A dodecomino in the magnetic field B = 2

■ ■ ■ · ·
■ ■ ■ ■ ■
■ ■ ■ · ■

These unit squares have the origin at the picture's lower left corner. Bound the lowest eigenvalue λ₁ of the continuum (−i∇ − A)², with curl A = B and hard walls.

Bounds, including that on |A|, are rounded outwards (lower ones down, upper ones up). Percentages come from the printed bounds.

The flux is 2×12/2π = 3.82 quanta. Take A = B(−0.8y + 1.2, 0.2x − 0.5).

hull corner | A/B | squared
(0, 0) | (1.2, −0.5) | 1.69
(5, 0) | (1.2, 0.5) | 1.69
(5, 2) | (−0.4, 0.5) | 0.41
(3, 3) | (−1.2, 0.1) | 1.45
(0, 3) | (−1.2, −0.5) | 1.69

So |A| ≤ 1.3B, and by the triangle inequality no √λₙ moves faster than 1.3 per unit of B. If the bound so carried for level n exceeds Ritz value n − 1, Lehmann–Goerisch restores tight lower bounds below n. Each step thus spends at least one level. At B = 0, where Lehmann–Goerisch starts the chain from Liu's bound on a higher level, 2.1098 ≤ λ₁ ≤ 2.1100. Each row carries one bound to the next field, checks it against the Ritz value below it, and encloses λ₁ there.

at the old B | new B | carried bound | Ritz | λ₁
λ₂₉ ≥ 40.11 | 0.04 | (√40.11 − 0.052)² ≥ 39.45 | λ₂₈ ≤ 38.31 | 2.110 to 2.111
λ₂₇ ≥ 37.11 | 0.12 | (√37.11 − 0.104)² ≥ 35.85 | λ₂₆ ≤ 35.25 | 2.112 to 2.113
λ₂₆ ≥ 34.92 | 0.14 | (√34.92 − 0.026)² ≥ 34.61 | λ₂₅ ≤ 34.18 | 2.112 to 2.113
λ₂₅ ≥ 33.84 | 0.22 | (√33.84 − 0.104)² ≥ 32.64 | λ₂₄ ≤ 31.85 | 2.117 to 2.118
λ₂₂ ≥ 31.09 | 0.34 | (√31.09 − 0.156)² ≥ 29.37 | λ₂₁ ≤ 28.95 | 2.127 to 2.128
λ₁₉ ≥ 28.07 | 0.46 | (√28.07 − 0.156)² ≥ 26.44 | λ₁₈ ≤ 26.16 | 2.141 to 2.142
λ₁₈ ≥ 25.97 | 0.64 | (√25.97 − 0.234)² ≥ 23.63 | λ₁₇ ≤ 23.50 | 2.170 to 2.171
λ₁₆ ≥ 22.78 | 0.72 | (√22.78 − 0.104)² ≥ 21.79 | λ₁₅ ≤ 21.65 | 2.186 to 2.187
λ₁₅ ≥ 21.52 | 0.88 | (√21.52 − 0.208)² ≥ 19.63 | λ₁₄ ≤ 19.47 | 2.224 to 2.225
λ₁₃ ≥ 19.21 | 0.96 | (√19.21 − 0.104)² ≥ 18.30 | λ₁₂ ≤ 18.15 | 2.246 to 2.247
λ₁₂ ≥ 18.07 | 1.1 | (√18.07 − 0.182)² ≥ 16.55 | λ₁₁ ≤ 16.41 | 2.288 to 2.289
λ₁₁ ≥ 16.34 | 1.16 | (√16.34 − 0.078)² ≥ 15.71 | λ₁₀ ≤ 15.45 | 2.307 to 2.308
λ₁₀ ≥ 15.42 | 1.3 | (√15.42 − 0.182)² ≥ 14.02 | λ₉ ≤ 13.95 | 2.357 to 2.358
λ₉ ≥ 13.87 | 1.4 | (√13.87 − 0.13)² ≥ 12.91 | λ₈ ≤ 12.68 | 2.396 to 2.397
λ₈ ≥ 12.65 | 1.54 | (√12.65 − 0.182)² ≥ 11.38 | λ₇ ≤ 11.23 | 2.454 to 2.456
λ₇ ≥ 11.21 | 1.62 | (√11.21 − 0.104)² ≥ 10.52 | λ₆ ≤ 10.36 | 2.490 to 2.491
λ₆ ≥ 10.29 | 1.7 | (√10.29 − 0.104)² ≥ 9.633 | λ₅ ≤ 9.413 | 2.528 to 2.529
λ₅ ≥ 9.355 | 1.88 | (√9.355 − 0.234)² ≥ 7.978 | λ₄ ≤ 7.856 | 2.617 to 2.619
λ₄ ≥ 7.849 | 2 | (√7.849 − 0.156)² ≥ 6.999 | λ₃ ≤ 6.534 | 2.68217 to 2.68229

After 19 steps with 1426 quintic functions (7.0 s), 2.68217 ≤ λ₁ ≤ 2.68229, a width of 0.021% of the magnetic shift, which is about 2.68229 − 2.1098 = 0.57249. Also 4.211 ≤ λ₂ ≤ 4.212 and 6.527 ≤ λ₃ ≤ 6.534. The Landau bound λ₁ ≥ B reaches 75% of λ₁, and the diamagnetic bound, which is the field-free 2.1098, reaches 79%. Uncertified, the field-free state has the position covariance C ≈ [0.326, −3×10⁻⁶; −3×10⁻⁶, 0.287], so its shift B² det C/tr C ≈ 0.611 in the best linear gauge is 1.07 times the true one.